A semiclassical series with a proved remainder for a deep well on the line

(a) A particle on the line has H = −d²/dx² + V with V = g²F² and F = 2e^x − e^(−x) − e^(−2x) (ħ²/2m = 1). E₀ is its lowest energy. Enclose E₀ for every g > 0.
(b) As in (a), with F = 2e^x + 2 − 3e^(−x) − e^(−2x).

Bounds are rounded outwards (lower ones down, upper ones up). Percentage gaps come from the rounded numbers as printed.

(a) Put y = e^(−x) > 0, so that y′ = −y.

If exp(−∫W) decays, E₀ lies between the extremes of the local energy U = V + W′ − W². With W = gF + W₁, U = g(F′ − 2FW₁) + A, where A = W₁′ − W₁². F grows while the corrections stay bounded, so the decay is assured.

Here F′ = 2y² + y + 2/y, which is 5 where F = 0. W₁ = −(y + 2)(2y − 1)/(2(y² + 2y + 2)) makes the bracket equal to that everywhere, and A = −(4y⁴ + 10y³ − 23y² − 32y + 4)/(4(y² + 2y + 2)²). Now
  (y² + 2y + 2)²(A + 1) = 3y³/2 + 55y²/4 + 16y + 3 ≥ 0
  (y² + 2y + 2)²(1/2 − A) = 3y⁴/2 + 9y³/2 − 7y²/4 − 4y + 3 = (y − 2/3)²(3y²/2 + 13y/2 + 25/4) + 13y/9 + 2/9 ≥ 0
so 5g − 1 ≤ E₀ ≤ 5g + 1/2.

At three couplings, the last bounds on E₀ and their gap as a share of the energy itself are
g | lower | upper | numerical (uncertified) | gap
1/2 | 1.50 | 3.00 | 2.84 | 53%
2 | 9.00 | 10.50 | 10.36 | 14%
8 | 39.00 | 40.50 | 40.37 | 3.7%

(b) Here F′ = 2y² + 3y + 2/y, which is 7 where F = 0. W₁ = −(2y² + 5y − 2)/(2(y² + 4y + 2)) makes the bracket equal to that everywhere, and A = −(4y⁴ + 14y³ − 7y² − 56y + 4)/(4(y² + 4y + 2)²). Now
  (y² + 4y + 2)²(A + 1) = 9y³/2 + 87y²/4 + 30y + 3 ≥ 0
  (y² + 4y + 2)²(3/8 − A) = 11y⁴/8 + 13y³/2 + 23y²/4 − 8y + 5/2 = (y − 1/2)²(11y²/8 + 63y/8 + 10) + 105y²/32 + y/32 ≥ 0
so 7g − 1 ≤ E₀ ≤ 7g + 3/8.

At three couplings, the last bounds on E₀ and their gap as a share of the energy itself are
g | lower | upper | numerical (uncertified) | gap
1/2 | 2.50 | 3.88 | 3.72 | 37%
2 | 13.00 | 14.38 | 14.21 | 9.7%
8 | 55.00 | 56.38 | 56.21 | 2.5%